Whole electrons as constraints: triazene (H₂NNNH) as the N2–N3 bond stretches, (8e, 8o)

The model geometry is planar Cs, with these bond lengths in Å: N1–N2 1.32; N2–N3 1.24; N1–H1 1.02; N1–H2 1.01; N3–H3 1.04. Angles: N3–N2–N1 120°, H1–N1–N2 122°, H2–N1–N2 117°, H3–N3–N2 112°. Dihedrals: N3–N2–N1–H1 0°, H3–N3–N2–N1 0°. From there N2–N3 is set to r = 1.24, 2.5, 3.1 and 4 Å, the pieces moving rigidly. At each point H is the Coulomb Hamiltonian of 8 electrons in the 8 active orbitals of a ¹A′ CASSCF/def2-SVP solution, with 8 inner orbitals (7 a′, 1 a″) kept full. This finite model is defined by its integrals in double precision, and its lower bounds say nothing about the continuum.

The active orbitals are rotated to diagonalize their Löwdin population on one side of the bond, A (N1, N2, H1 and H2), assigned to A if that exceeds ½, and made natural within each side. At 4 Å, A has orbitals 1, 2, 3 and 4 of these (Cs labels):
1 (a′): σ(N1–H1); N1 2p 47%, H1 1s 36%
2 (a″): π*(N1–N2); N2 2p 83%, N1 2p 16%
3 (a′): N2 2p
4 (a′): σ*(N1–H1); H1 1s 57%, N1 2p 23%
5 (a′): σ(N3–H3); N3 2p 55%, H3 1s 38%
6 (a′): N3 2p
7 (a″): N3 2pπ
8 (a′): σ*(N3–H3); H3 1s 57%, N3 2p 30%

E(r) is H's lowest singlet eigenvalue, in millihartree (mEh) from −164.996 hartree, and the stretching energy is E(4 Å) − E(1.24 Å). Do the density-matrix lower bounds share out fractions of an electron, and what does it buy to forbid that?

Energy bounds are rounded outwards (lower ones down, upper ones up). The gaps and percentages that follow come from the printed numbers.

⟨H⟩ is linear in the one- and two-electron density matrices (the moments), so its minimum under conditions that every state obeys is a lower bound, here certified in interval arithmetic. The minimizing moments are called the optimum. With annihilators a, occupations n = a†a and their total N, ⟨B†B⟩ ≥ 0 for any linear combination B of monomials aa (D), a†a† (Q) or a†a (G). For aaa (T1) or a†aa (T2), the three-electron terms cancel in ⟨B†B + BB†⟩ ≥ 0. The moments are spin-invariant, and obey the sum rules ⟨X(N − 8)⟩ = ⟨XS_z⟩ = 0 for X = 1 or a†a.

A count K, meaning a sum of occupations with integer coefficients, has integer eigenvalues, so ⟨(K − j)(K − j − 1)⟩ ≥ 0 for every whole j. This cut is linear in the moments. It says that if ⟨K⟩ has the fractional part f, then K's variance is at least f(1 − f), where G only asks for 0.

Full CI gives a numerically exact trial state Ψ, and a stretching energy of 165.182 mEh. Each lower bound below is followed by its gap to the trial energy, as a share of that. N_A counts the active electrons on A, and is listed by its mean and variance (rounded and uncertified).
r | E ≤ | N_A in Ψ | E ≥ by DQG | its N_A | E ≥ by DQG+T1+T2 | its N_A
1.24 Å | −0.087 | 3.920, 0.626 | −6.25 (3.7%) | 3.922, 0.605 | −0.407 (0.19%) | 3.920, 0.624
2.5 Å | 168.173 | 3.996, 0.035 | 160.54 (4.6%) | 3.992, 0.040 | 167.813 (0.22%) | 3.993, 0.035
3.1 Å | 166.231 | 4.000, 0.004 | 162.51 (2.3%) | 3.999, 0.007 | 166.191 (0.024%) | 3.999, 0.004
4 Å | 165.095 | 4.000, 0.000 | 162.72 (1.4%) | 3.999, 0.001 | 165.092 (0.0018%) | 4.000, 0.000
At 4 Å neither optimum clearly breaks the cut for N_A, but other counts can still be too sharp.

At 4 Å, Ψ has the leading weights |21102110⟩ 0.975, |21100112⟩ 0.011, |01122110⟩ 0.0078, |21101111⟩ 0.0051 (digits are occupations), and the mean occupations 1.98, 1.00, 1.00, 0.02, 1.97, 1.00, 1.00, 0.03. The DQG optimum has 1.98, 1.00, 1.00, 0.02, 1.97, 1.00, 1.00, 0.03. A search over coefficients 0 and ±1 now adds, at first one at a time, cuts that are violated by over 0.001 (n with no arrow counts both spins). Each line describes the optimum under the cuts above it, only the first few are shown, and a sum marked ≈ was taken before rounding. From DQG, each line's cut is the best of up to six tried.

From DQG, where E ≥ 162.72:
K = n₁↑ + n₂↓ + n₆↓ + n₇↓ − n₁↓ − n₅↓ − n₈↓ has the mean 0.500 and the variance 0.233, below 0.500×0.500 = 0.250 (in Ψ, 0.500 and 0.261). Imposing ⟨K(K − 1)⟩ ≥ 0 gains next to nothing.
K = n₁↑ + n₂↓ + n₄↑ − n₁↓ − n₄↓ has the mean 0.500 and the variance 0.239, below 0.500×0.500 = 0.250 (in Ψ, 0.500 and 0.251). Imposing ⟨K(K − 1)⟩ ≥ 0 gives E ≥ 163.01, with 12% of the gap closed so far.
K = n₁↑ + n₅↓ + n₇↑ + n₈↓ − n₁↓ − n₅↑ − n₈↑ has the mean 0.5001 and the variance 0.2402, below 0.5001×0.4999 = 0.2500 (in Ψ, 0.5000 and 0.2672). Imposing ⟨K(K − 1)⟩ ≥ 0 gains next to nothing.
K = n₁↑ + n₆↑ − n₁↓ has the mean 0.5001 and the variance 0.2406, below 0.5001×0.4999 = 0.2500 (in Ψ, 0.5000 and 0.2502). Imposing ⟨K(K − 1)⟩ ≥ 0 gives E ≥ 163.04, with 13% of the gap closed so far.

At 2.5 Å, the orbitals are 1 [σ(N1–H1), a′], 2 [N2 2p, a′], 3 [π*(N1–N2), a″], 4 [σ*(N1–H1), a′], 5 [σ(N3–H3), a′], 6 [N3 2pπ, a″], 7 [N3 2p, a′] and 8 [σ*(N3–H3), a′], with the first 4 on A. Ψ has the leading weights |21102110⟩ 0.939, |20102120⟩ 0.016, |22102100⟩ 0.014, |21100112⟩ 0.011, and the mean occupations 1.98, 1.00, 1.00, 0.02, 1.97, 1.00, 1.00, 0.03. The DQG optimum has 1.98, 1.00, 0.99, 0.02, 1.97, 1.01, 1.00, 0.03.

From DQG, where E ≥ 160.54:
K = n₁↑ + n₃↓ + n₄↑ − n₁↓ − n₄↓ has the mean 0.4959 and the variance 0.2412, below 0.4959×0.5041 = 0.2500 (in Ψ, 0.4981 and 0.2507). Imposing ⟨K(K − 1)⟩ ≥ 0 gives E ≥ 160.74, with 2.6% of the gap closed.
K = n₂↑ + n₄↓ + n₈↑ − n₄↑ − n₈↓ has the mean 0.5002 and the variance 0.2456, below 0.5002×0.4998 = 0.2500 (in Ψ, 0.4998 and 0.2541). Imposing ⟨K(K − 1)⟩ ≥ 0 gives E ≥ 160.76, with 2.9% of the gap closed so far.

The lower bounds after up to 48 such cuts each (at most 12 a round), with the share of each gap that the cut for N_A alone closes, and that all of them close (– if the search found none violated by over 0.001 at the start, or there was no gap):
r | DQG and cuts | N_A alone | all cuts | DQG+T1+T2 and cuts | N_A alone | all cuts
1.24 Å | −6.25 (3.7%) | – | – | −0.407 (0.19%) | – | –
2.5 Å | 160.81 (4.5%) | – | 3.5% | 167.813 (0.22%) | – | –
3.1 Å | 162.83 (2.1%) | – | 8.6% | 166.191 (0.024%) | – | –
4 Å | 163.104 (1.2%) | – | 16% | 165.092 (0.0018%) | – | –

At 4 Å, DQG with cuts (24 s, the whole search included) is still looser than DQG+T1+T2 without (7.3 s). In this orbital space the stretching energy is at least 162.72 − (−0.087) = 162.807 mEh by DQG, and at least 165.092 − (−0.087) = 165.179 by DQG+T1+T2.